Five particles with a power-law potential in two dimensions: the lowest level of each permutation symmetry

Five particles of equal mass move in the two-dimensional continuum at zero total momentum, with H = Σpᵢ²/2m + Σv(rᵢⱼ) over 10 pairs and v(r) = r^(3/2). Units are ħ = m = 1. Functions of their positions are sorted by Young diagrams, from the symmetric [5] to the antisymmetric [1,1,1,1,1]. Bound the bottom E of the spectrum for each diagram. Which orderings follow?

Bounds and ranges are rounded outwards (lower ends down, upper ends up). Gaps come from the printed numbers.

Pairs. At zero total momentum H is the sum over pairs of ap² + v with a = 2/5 (Hall–Post), so an even pair is above that operator's lowest even level, and an odd pair above its lowest odd one. These are at least 1.272 and 2.358. On average, even pairs outnumber odd ones by the diagram's content, Σ(column − row).
Stars. H is also half the sum, over each choice of a central particle, of the others moving independently around it in ap² + v with a = 1/4 (Lévy-Leblond). They must fill its levels as if each column of the diagram were one kind of fermion. Let Fₙ be the sum of the lowest n states; labels such as 1p count the levels within a partial wave. A column of length n then contributes [(5 − n)Fₙ + nFₙ₋₁]/2. The lowest states are at or above 1.040 (1s), 1.928 (1p ×2) and 2.695 (2s).
diagram | content | even, odd pairs | pairs: E ≥
[5] | 10 | 10, 0 | 12.72
[4,1] | 5 | 7.5, 2.5 | 15.43
[3,2] | 2 | 6, 4 | 17.06
[3,1,1] | 0 | 5, 5 | 18.15
[2,2,1] | −2 | 4, 6 | 19.23
[2,1,1,1] | −5 | 2.5, 7.5 | 20.86
[1,1,1,1,1] | −10 | 0, 10 | 23.58
Stars beat pairs for none of these; for [1,1,1,1,1] they give 2.5 F₄ ≥ 18.97.

Upper bounds come from one determinant for each column, a product that has exactly that symmetry because the columns fill nested sets of oscillator orbitals, the lowest being exp(−r²/2s), filled in the order x, y, xx, xy, …. With Q quanta, their internal kinetic energy is (Q + 4)/2s, and their potential energy is a sum of Talmi integrals Iₖ, the means of v in the densities r²ᵏ exp(−r²/2s). As v is concave in r², any tangent α + λr² lies above it, and that solvable problem bounds E from the same side (envelope theory). The gap to the best lower bound is relative to the trial state's kinetic energy.
diagram | Q | ⟨V⟩ | s | E ≤ | envelope: E ≤ | gap
[5] | 0 | 10I₀ | 0.366 | 12.74 | 13.37 | 0.37%
[4,1] | 1 | (15/2)I₀ + (5/2)I₁ | 0.377 | 15.47 | 16.19 | 0.60%
[3,2] | 2 | (23/4)I₀ + (7/2)I₁ + (3/4)I₂ | 0.386 | 18.13 | 18.93 | 14%
[3,1,1] | 2 | 5I₀ + 5I₁ | 0.385 | 18.18 | 18.93 | 0.39%
[2,2,1] | 3 | (7/2)I₀ + (11/2)I₁ + I₂ | 0.392 | 20.83 | 21.60 | 18%
[2,1,1,1] | 4 | (19/8)I₀ + (15/2)I₁ − (17/8)I₂ + (9/4)I₃ | 0.4 | 23.34 | 24.22 | 25%
[1,1,1,1,1] | 6 | (79/8)I₁ − (19/4)I₂ + (39/8)I₃ | 0.41 | 28.45 | 29.32 | 40%

What follows. The bounds order 21 of the 21 pairs of diagrams, through chains of these steps: [5] is below [4,1]; [4,1] is below [3,2]; [3,2] is below [3,1,1]; [3,1,1] is below [2,2,1]; [2,2,1] is below [2,1,1,1]; [2,1,1,1] is below [1,1,1,1,1]. The step from [5] to [4,1] costs between 2.690 and 2.750.